Weighted clusters for the SU(4) Heisenberg model on the breathing pyrochlore lattice, J = (1, 0.5)

SU(4) spins, each with four colours, sit on the infinite breathing pyrochlore lattice. Its 3D cell has four sites (A1 to A4), and A2(0,0,1) is A2 shifted by (0,0,1) cells. Each cell's twelve bonds form two symmetry classes:
class 1, J₁ = 1: A1–A2, A1–A3, A1–A4, A2–A3, A2–A4, A3–A4 (making tetrahedra)
class 2, J₂ = 0.5: A1–A2(0,0,1), A1–A3(0,−1,0), A1–A4(−1,0,0), A2–A3(0,−1,−1), A2–A4(−1,0,−1), A3–A4(−1,1,0) (making tetrahedra)
H = Σ J Pᵢⱼ counts each bond once. Pᵢⱼ swaps two sites' colours. Bound the ground-state energy per site, e.

Bounds are rounded outwards (lower ones down, upper ones up), and a tiny safety margin can shift even round values. Gaps and percentages come from the printed numbers.

Let p₁, p₂ be the means of ⟨P⟩ over each class. Then e = 1.5 p₁ + 0.75 p₂. The contents of Young diagrams with at most four rows show 3p₁ + p₂ ≥ −3 on a four-arm star (A1, A2, A3, A4, A2(0,0,1)) and 3p₁ + 3p₂ ≥ −3 on a six-arm star (A1, A2, A3, A4, A2(0,0,1), A3(0,−1,0), A4(−1,0,0)). Multiplying by 0.375 and 0.125 and summing gives e ≥ −1.5000.

Any state bounds e from above. These repeat a unit along the given cell vectors, perhaps with commuting or disjoint gates on top, so that interval arithmetic can evaluate them on the infinite lattice.
optimized unit | repeated by | e ≤
four unentangled spins | (1,0,0) (0,1,0) (0,0,1) | 10⁻⁶
one 8-site cluster | (1,0,0) (0,1,2) (0,1,0) | −1.3162
one 8-site cluster joined by four 2-site gates | (1,0,0) (0,1,2) (0,1,0) | −1.3162

For Anderson's cluster bound, spread one cell's total couplings, 6 for p₁ and 3 for p₂, over the matching terms in a cluster, to make an operator W. Averaged over its symmetry copies, ⟨W⟩ = 4e in the ground state, so e ≥ λ/4 for its lowest eigenvalue λ. The weights can be tuned, and other terms added with weights that cancel over equivalent places, since neither changes that average. These are five of 34 clusters tried with tuned weights, each the best trade-off of bound and simplicity in its size range, except IV, picked as a weaker contrast:
I, A1 with four of its six neighbours: A1, A2, A3, A4, A2(0,0,1)
II, A1 with its six neighbours: A1, A2, A3, A4, A2(0,0,1), A3(0,−1,0), A4(−1,0,0)
III, A1 with its six neighbours and one further site: A1, A2, A3, A4, A2(0,0,1), A3(0,−1,0), A4(−1,0,0), A1(0,0,−1)
IV, a class-2 bond with four of its eight neighbours and two further sites: A1, A2(0,0,1), A3(0,−1,0), A4(−1,0,0), A2, A1(0,0,1), A3(−1,0,0), A4(0,−1,0)
V, a class-1 bond with its eight neighbours: A1, A2, A3, A4, A1(0,0,−1), A2(0,0,1), A3(0,−1,0), A4(−1,0,0), A3(0,−1,−1), A4(−1,0,−1)

The table has certified lower bounds on e, with the number of free weights in brackets. The gap is from a row's best bound to the best trial state's energy, relative to 1.8787, that state's depth below the infinite-temperature energy 0.5625.
cluster | sites | bonds by class | equal weights | tuned weights | added pair terms | added three-site terms | gap | seconds
I | 5 | 6+1 | −1.7906 | −1.6251 (3) | none free | −1.6251 (5) | 16% | 0.1
II | 7 | 6+6 | −1.8062 | −1.3867 (2) | none free | −1.3856 (4) | 3.7% | 0.3
III | 8 | 6+7 | −1.7578 | −1.3856 (7) | −1.3853 (12) | −1.3822 (30) | 3.5% | 1
IV | 8 | 4+6 | −1.6595 | −1.6595 (1) | none free | none free | 18% | 0.3
V | 10 | 6+12 | −1.7923 | −1.3780 (5) | −1.3779 (8) | not run | 3.3% | 7
On V, tuned weights close 87% of the gap from −1.7923 and added pair terms 0.021%. The 7 sites of II beat the 8 of IV by 0.2739.

Number the sites of II from 1 to 7. Each row's terms share its weight evenly.
for | terms | equal weight | mean in a ground state of that W | tuned weight
p₁ | 1–2, 1–3, 1–4 | 3 | −0.946 | 7.074
p₁ | 2–3, 2–4, 3–4 | 3 | −1.000 | −1.074
p₂ | 1–5, 1–6, 1–7 | 1.5 | 0.075 | 2.873
p₂ | 5–6, 5–7, 6–7 | 1.5 | −1.000 | 0.127
Equal weights let p₂ be −1.000 on 5–6 but 0.075 on the equivalent 1–5. Tuning gives these two terms the weights 0.042 and 0.96, and both means become 0.035 in a mixture of the tuned W's lowest states. For the Young diagrams [2,2,2,1], [3,2,1,1], [4,1,1,1], [3,3,1], [4,2,1], W's lowest levels are −5.5470, −5.5468, −5.5467, −4.2627, −4.2627, and no other sector goes below the least of them. With these rounded weights, interval Cholesky factorization proves W ≥ −5.5471, so e ≥ −1.3868. The table's −1.3867 comes from a separate certificate, with the weights tuned to seven decimals.

The best lower bound is the table's entry for V with added pair terms, whose certificate isn't printed. So −1.3779 ≤ e ≤ −1.3162, which is 1.3162 to 1.3779 below the unentangled state's 0.
uncertified mean | optimum of cluster V | best trial state | difference × coefficient in e
p₁ | −0.9514 | −0.9974 | −0.0690
p₂ | 0.0656 | 0.2398 | 0.1307
The last column adds up to 0.0617, which is cluster V's gap.

Retuning cluster III, without added terms, at other values of J₂ gives these bounds, beside its uncertified means:
J₂ | e ≥ | p₁ | p₂
−0.1 | −1.5400 | −1.00 | 0.28
0.1 | −1.4650 | −1.00 | 0.22
0.3 | −1.4117 | −0.98 | 0.14
0.7 | −1.3923 | −0.87 | −0.09
0.9 | −1.4458 | −0.71 | −0.29
1.3 | −1.8281 | −0.14 | −0.83
Used as a trial state at another J₂, the original ground state has energy e + (1.5 p₂)(J₂ − 0.5), which can't be below that row's bound. Since e ≤ −1.3162, J₂ = 0.9 gives p₂ ≥ (−1.4458 + 1.3162)/0.6 ≥ −0.216 and J₂ = 0.1 gives p₂ ≤ (−1.4650 + 1.3162)/(−0.6) ≤ 0.248.